Do 4pσ and 4dπ cross in ClC²²⁺?

An electron in ℝ³ has H = −½Δ − 17/r_A − 6/r_B in atomic units, with A and B fixed R apart. In ξ = (r_A+r_B)/R and η = (r_B−r_A)/R, the level 4pσ has axial angular momentum m = 0, 2 nodes in ξ and one node in η, and 4dπ has m = 1, one node in ξ and one node in η (the names are those of the united atom). Are their energies E(R) ever equal?

Bounds are rounded outwards (lower ones down, upper ones up). The column "apart by at least" and the percentage come from the printed bounds.

4pσ starts from charge 23's 4p as −529/32 − (8993/80)R². 3sσ and 4pσ never cross, so at large R they end at −289/18 (n = 3 on A) and −289/32 (n = 4 on A), 4pσ with parabolic numbers n₁ = 2, n₂ = 1. There it is about −289/32 − 6/R + 36/(17R²).
4dπ starts from charge 23's 4d as −529/32 − 8.029R². 3pπ and 4dπ never cross, so at large R they end at −289/18 (n = 3 on A) and −289/32 (n = 4 on A), 4dπ with parabolic numbers n₁ = 1, n₂ = 1. There it is about −289/32 − 6/R.
These series put 4pσ lower at small R and 4dπ lower at large R.

With E = −2p²/R², 2r_Ar_B(H−E) is the sum of X = −∂(ξ²−1)∂ + m²/(ξ²−1) + p²(ξ²−1) − 23Rξ on ξ > 1 and Y = −∂(1−η²)∂ + m²/(1−η²) + p²(1−η²) − 11Rη on |η| < 1. 4pσ pairs X's third eigenvalue α with Y's second β, and 4dπ the second with the second. As α + β grows with p and vanishes at the level, a level is above a trial energy exactly when its α + β > 0 there. On Laguerre and Legendre series, X and Y are diagonal plus a sum of squares. Dropping the squares beyond a cut gives exact floors under α and β, and zeroing the coefficients beyond it gives ceilings.
At R = 0.25 and p = 0.725, 4pσ has α ≤ −2.81 and β ≤ 2.73, so α + β ≤ −0.08; 4dπ has α ≥ −6.33 and β ≥ 6.39, so α + β ≥ 0.06. So 4pσ < −2(0.725/0.25)² < 4dπ.
At R = 0.4 and p = 1.14, 4pσ has α ≥ −3.2 and β ≥ 3.4, so α + β ≥ 0.2; 4dπ has α ≤ −7.1 and β ≤ 7.0, so α + β ≤ −0.1. So 4dπ < −2(1.14/0.4)² < 4pσ.
Hence they cross between 0.25 and 0.4. At 0.4, cuts at N Laguerre and L Legendre terms give:
N | L | 4dπ | 4pσ | apart by at least | time
4 | 3 | [−17.8, −16.3] | [−16.9, −15.6] | overlap | 10 ms
4 | 5 | [−16.450, −16.444] | [−15.828, −15.813] | 0.616 | 9 ms
4 | 7 | [−16.446, −16.445] | [−15.816, −15.814] | 0.629 | 10 ms

Bisecting [0.25, 0.4], with cuts that enclose each level to 1/30 of their difference before rounding:
R | 4pσ | 4dπ | lower | N, L (each the larger of the two levels')
0.3 | [−16.583, −16.582] | [−16.669, −16.666] | 4dπ | 5, 6
0.28 | [−16.740, −16.739] | [−16.691, −16.690] | 4pσ | 5, 6
0.29 | [−16.662, −16.661] | [−16.680, −16.679] | 4dπ | 5, 6
0.285 | [−16.701, −16.700] | [−16.686, −16.685] | 4pσ | 5, 6
0.288 | [−16.6772, −16.6770] | [−16.6821, −16.6818] | 4dπ | 5, 6
0.286 | [−16.6929, −16.6927] | [−16.6842, −16.6840] | 4pσ | 5, 6
0.287 | [−16.6850, −16.6849] | [−16.6831, −16.6830] | 4pσ | 6, 6
0.2875 | [−16.6811, −16.6810] | [−16.6826, −16.6825] | 4dπ | 6, 6
A crossing lies in [0.287, 0.2875], a range of 0.17%. The product RE falls as R grows, by the virial theorem, so the energy there is between 0.2875×(−16.682)/0.287 ≥ −16.712 and 0.287×(−16.684)/0.2875 ≤ −16.654, using long cuts for 4pσ's floor at 0.2875 and its ceiling at 0.287.

There, uncertified, 4pσ has kinetic energy 14.4, ⟨ξ⟩ = 2.99 and ⟨η⟩ = −0.19 in its eigenfunctions of X and Y, and 4dπ has 16.4, 3.37 and −0.06, so the slopes differ by 2.0/0.287 ≈ 7.0.

Since RE falls, on a stretch [x, y] the difference 4pσ − 4dπ is at least (y × 4pσ's floor at y − x × 4dπ's ceiling at x)/y:
on [0.739, 0.8], (0.739×15 − 0.8×13.8)/0.8 ≥ 0.0562;
on [0.684, 0.739], (0.684×15.3 − 0.739×14)/0.739 ≥ 0.161;
on [0.634, 0.684], (0.634×15.5 − 0.684×14.2)/0.684 ≥ 0.166;
on [0.59, 0.634], (0.59×15.7 − 0.634×14.5)/0.634 ≥ 0.110;
on [0.552, 0.59], (0.552×15.8 − 0.59×14.7)/0.59 ≥ 0.0823;
on [0.519, 0.552], (0.519×16 − 0.552×14.9)/0.552 ≥ 0.143;
on [0.49, 0.519], (0.49×16.13 − 0.519×15.03)/0.519 ≥ 0.198;
on [0.4, 0.408], (0.4×16.44 − 0.408×15.76)/0.408 ≥ 0.357.
With 4 more such stretches, not shown, that excludes a crossing from 0.4 to 0.8.